Weighted clusters for the spin-1/2 Heisenberg model on the square-hexagon-dodecagon lattice with centred hexagons, J = (1, 1, 1, 1)

Spins 1/2 sit on the infinite square-hexagon-dodecagon lattice with centred hexagons. Its 2D cell has 14 sites (A1, A2, B1 to B12), and B8(0,1) is B8 shifted by (0,1) cells. Each cell's 30 bonds form four symmetry classes:
class 1, J₁ = 1: B1–B6, B2–B5, B3–B11, B4–B10, B7–B12, B8–B9 (making dimers)
class 2, J₂ = 1: B1–B8(0,1), B2–B3, B4–B7(−1,0), B5–B11, B6–B9(0,1), B10–B12(−1,0) (making dimers)
class 3, J₃ = 1: B1–B2, B3–B4, B5–B12, B6–B7, B8–B10, B9–B11 (making dimers)
class 4, J₄ = 1: A1–B1, A1–B2, A1–B5, A1–B6, A1–B7, A1–B12, A2–B3, A2–B4, A2–B8, A2–B9, A2–B10, A2–B11 (spokes, making six-arm stars)
H = Σ J Sᵢ·Sⱼ counts each bond once, with ħ = 1. Bound the ground-state energy per site, e.

Bounds are rounded outwards (lower ones down, upper ones up). Unless stated otherwise, gaps and percentages come from the printed numbers.

Let c₁, c₂, c₃, c₄ be the means of ⟨S·S⟩ over each class. Then e = (3/7)c₁ + (3/7)c₂ + (3/7)c₃ + (6/7)c₄. Adding angular momenta shows c₂ + c₃ + c₄ ≥ −5/4 on a three-arm star (B1, A1, B2, B8(0,1)), c₁ + c₂ + c₃ + c₄ ≥ −3/2 on a four-arm star (B1, A1, B2, B6, B8(0,1)) and c₁ + 2c₄ ≥ −3/4 on a triangle (A1, B1, B6). Multiplying by 3/14, 3/14 and 3/14 and summing gives e ≥ −0.7500.

Any state bounds e from above. These repeat a unit along the given cell vectors, perhaps with commuting or disjoint gates on top, so that interval arithmetic can evaluate them on the infinite lattice.
optimized unit | repeated by | e ≤
14 unentangled spins | (1,0) (0,1) | −0.3482
14 spins with 30 commuting gates exp(−iθSᶻSᶻ), one a bond, in local axes | (1,0) (0,1) | −0.4835
one 14-site cluster | (1,0) (0,1) | −0.4862
two 14-site clusters joined by four 4-site gates | (1,0) (1,−2) | −0.5167

For Anderson's cluster bound, spread one cell's total couplings, 6 for c₁, 6 for c₂, 6 for c₃ and 12 for c₄, over the matching terms in a cluster, to make an operator W. Averaged over its symmetry copies, ⟨W⟩ = 14e in the ground state, so e ≥ λ/14 for its lowest eigenvalue λ. The weights can be tuned, and other terms added with weights that cancel over equivalent places, since neither changes that average. These are five of 46 clusters tried with tuned weights, each the best trade-off of bound and simplicity in its size range, except V, picked as a weaker contrast:
I, a triangle with four of its six neighbours: A1, B1, B6, B2, B7, B8(0,1), B9(0,1)
II, B1 with its four neighbours and four further sites: B1, B6, A1, B2, B8(0,1), B9(0,1), B7, A2(0,1), B10(0,1)
III, B1 with its four neighbours and six further sites: B1, B6, A1, B2, B8(0,1), B9(0,1), B7, B5, A2(0,1), B10(0,1), B3
IV, A1 with its six neighbours and six further sites: A1, B1, B2, B5, B6, B7, B12, B3, B11, B4(1,0), B8(0,1), B9(0,1), B10(1,0)
V, a triangle with its six neighbours and four further sites: A1, B1, B6, B2, B7, B5, B12, B8(0,1), B9(0,1), B10(0,1), B11(0,1), B3(0,1), B4(0,1)

The table has certified lower bounds on e, with the number of free weights in brackets. The gap is from a row's best bound to the best trial state's energy, relative to that energy's magnitude, 0.5167.
cluster | sites | bonds by class | equal weights | tuned weights | added pair terms | added four-site terms | gap | seconds
I | 7 | 2+2+2+4 | −0.6777 | −0.5818 (2) | none free | none free | 13% | <0.1
II | 9 | 2+2+3+7 | −0.6755 | −0.5748 (10) | −0.5718 (22) | not run | 11% | 0.2
III | 11 | 3+3+3+8 | −0.6644 | −0.5596 (13) | −0.5559 (33) | not run | 7.6% | 0.9
IV | 13 | 6+6+3+6 | −0.5961 | −0.5594 (1) | none free | none free | 8.3% | 1
V | 13 | 6+2+6+6 | −0.6812 | −0.5755 (8) | −0.5619 (22) | not run | 8.7% | 3
On III, tuned weights close 71% of the gap from −0.6644 and added pair terms 2.5%. The 11 sites of III beat the 13 of V by 0.006.

Number the sites of III from 1 to 11. Each row's terms share its weight evenly.
for | terms | equal weight | mean in a ground state of that W | tuned weight
c₁ | 1–2 | 2 | −0.395 | 3.08
c₁ | 4–8 | 2 | −0.347 | 1.42
c₁ | 5–6 | 2 | −0.429 | 1.5
c₂ | 1–5 | 2 | −0.354 | 3.43
c₂ | 2–6 | 2 | −0.359 | 1.2
c₂ | 4–11 | 2 | −0.550 | 1.37
c₃ | 1–4 | 2 | −0.234 | 3.4
c₃ | 2–7 | 2 | −0.409 | 1.18
c₃ | 5–10 | 2 | −0.379 | 1.42
c₄ | 1–3 | 1.5 | −0.300 | 3.23
c₄ | 2–3 | 1.5 | 0.180 | 2.21
c₄ | 3–4 | 1.5 | 0.121 | 2.37
c₄ | 3–7 | 1.5 | −0.452 | 0.58
c₄ | 3–8 | 1.5 | −0.410 | 0.74
c₄ | 5–9 | 1.5 | 0.224 | 1.64
c₄ | 6–9 | 1.5 | −0.385 | 0.68
c₄ | 9–10 | 1.5 | −0.570 | 0.55
Equal weights let c₄ be −0.570 on 9–10 but 0.224 on the equivalent 5–9. Tuning gives these two terms the weights 0.55 and 1.6, and both means become −0.146 in a mixture of the tuned W's lowest states. For total Sᶻ = 1/2, 3/2, 5/2, 7/2, 9/2, W's lowest levels are −7.8339, −7.8339, −7.6219, −4.6742, −1.1247, and no other sector goes below the least of them. With these rounded weights, interval Cholesky factorization proves W ≥ −7.8339, so e ≥ −0.5596.

That optimum still tells apart operators that the lattice makes equivalent. Added terms equalize the sets (a), (b) and (c) in turn, each the best of up to four tried, using nine of the 20 further free weights.
set | added terms | mean just before its turn | weight
(a) | S·S on 1–7 | 0.161 | −0.81
(a) | S·S on 1–8 | 0.162 | −0.3
(a) | S·S on 2–4 | 0.165 | 0.31
(a) | S·S on 6–10 | 0.212 | 0.59
(a) | S·S on 7–8 | 0.202 | 0.21
(b) | S·S on 1–10 | 0.139 | −0.01
(b) | S·S on 1–11 | 0.119 | −0.35
(b) | S·S on 4–5 | 0.135 | −0.06
(b) | S·S on 6–7 | 0.170 | 0.42
(c) | S·S on 3–10 | 0.040 | −0.23
(c) | S·S on 4–9 | 0.048 | −0.03
(c) | S·S on 7–9 | 0.091 | 0.26
The 17 earlier weights are now 3.03, 1.18, 1.79, 4.17, 0.69, 1.14, 3.41, 0.75, 1.84, 3.59, 1.89, 2.36, 0.32, 0.67, 1.93, 0.64, 0.6. With this rounding, W ≥ −7.7943, so e ≥ −0.5568, a gain of 0.0028. With unrounded weights, the three steps bring 61%, 21% and 18% of the gain. The table's −0.5559 comes from a separate certificate, with all 33 free weights tuned to seven decimals.

The best lower bound is the table's entry for III with added pair terms, whose certificate isn't printed. So −0.5559 ≤ e ≤ −0.5167, which is 0.1685 to 0.2077 below the unentangled state's −0.3482. Diagonalizing 14 sites with periods (1,0) (0,1) gives an uncertified −0.5502.
uncertified mean | optimum of cluster III | best trial state | difference × coefficient in e
c₁ | −0.2952 | −0.3205 | −0.0108
c₂ | −0.4300 | −0.3851 | 0.0192
c₃ | −0.2701 | −0.2629 | 0.0031
c₄ | −0.1508 | −0.1187 | 0.0275
The last column adds up to 0.0390, which differs from cluster III's gap of 0.0392 owing to rounding.

Retuning cluster IV, without added terms, at other values of J₃ gives these bounds, beside its uncertified means:
J₃ | e ≥ | c₁ | c₂ | c₃ | c₄
0.25 | −0.5071 | −0.25 | −0.57 | −0.03 | −0.18
0.5 | −0.5153 | −0.27 | −0.54 | −0.12 | −0.16
0.75 | −0.5329 | −0.28 | −0.50 | −0.21 | −0.15
1.25 | −0.5938 | −0.28 | −0.42 | −0.36 | −0.12
1.5 | −0.6355 | −0.26 | −0.39 | −0.42 | −0.10
2 | −0.7412 | −0.19 | −0.31 | −0.56 | −0.05
Used as a trial state at another J₃, the original ground state has energy e + ((3/7)c₃)(J₃ − 1), which can't be below that row's bound. Since e ≤ −0.5167, J₃ = 2 gives c₃ ≥ (−0.7412 + 0.5167)/(3/7) ≥ −0.524 and J₃ = 0.25 gives c₃ ≤ (−0.5071 + 0.5167)/(−9/28) ≤ −0.029.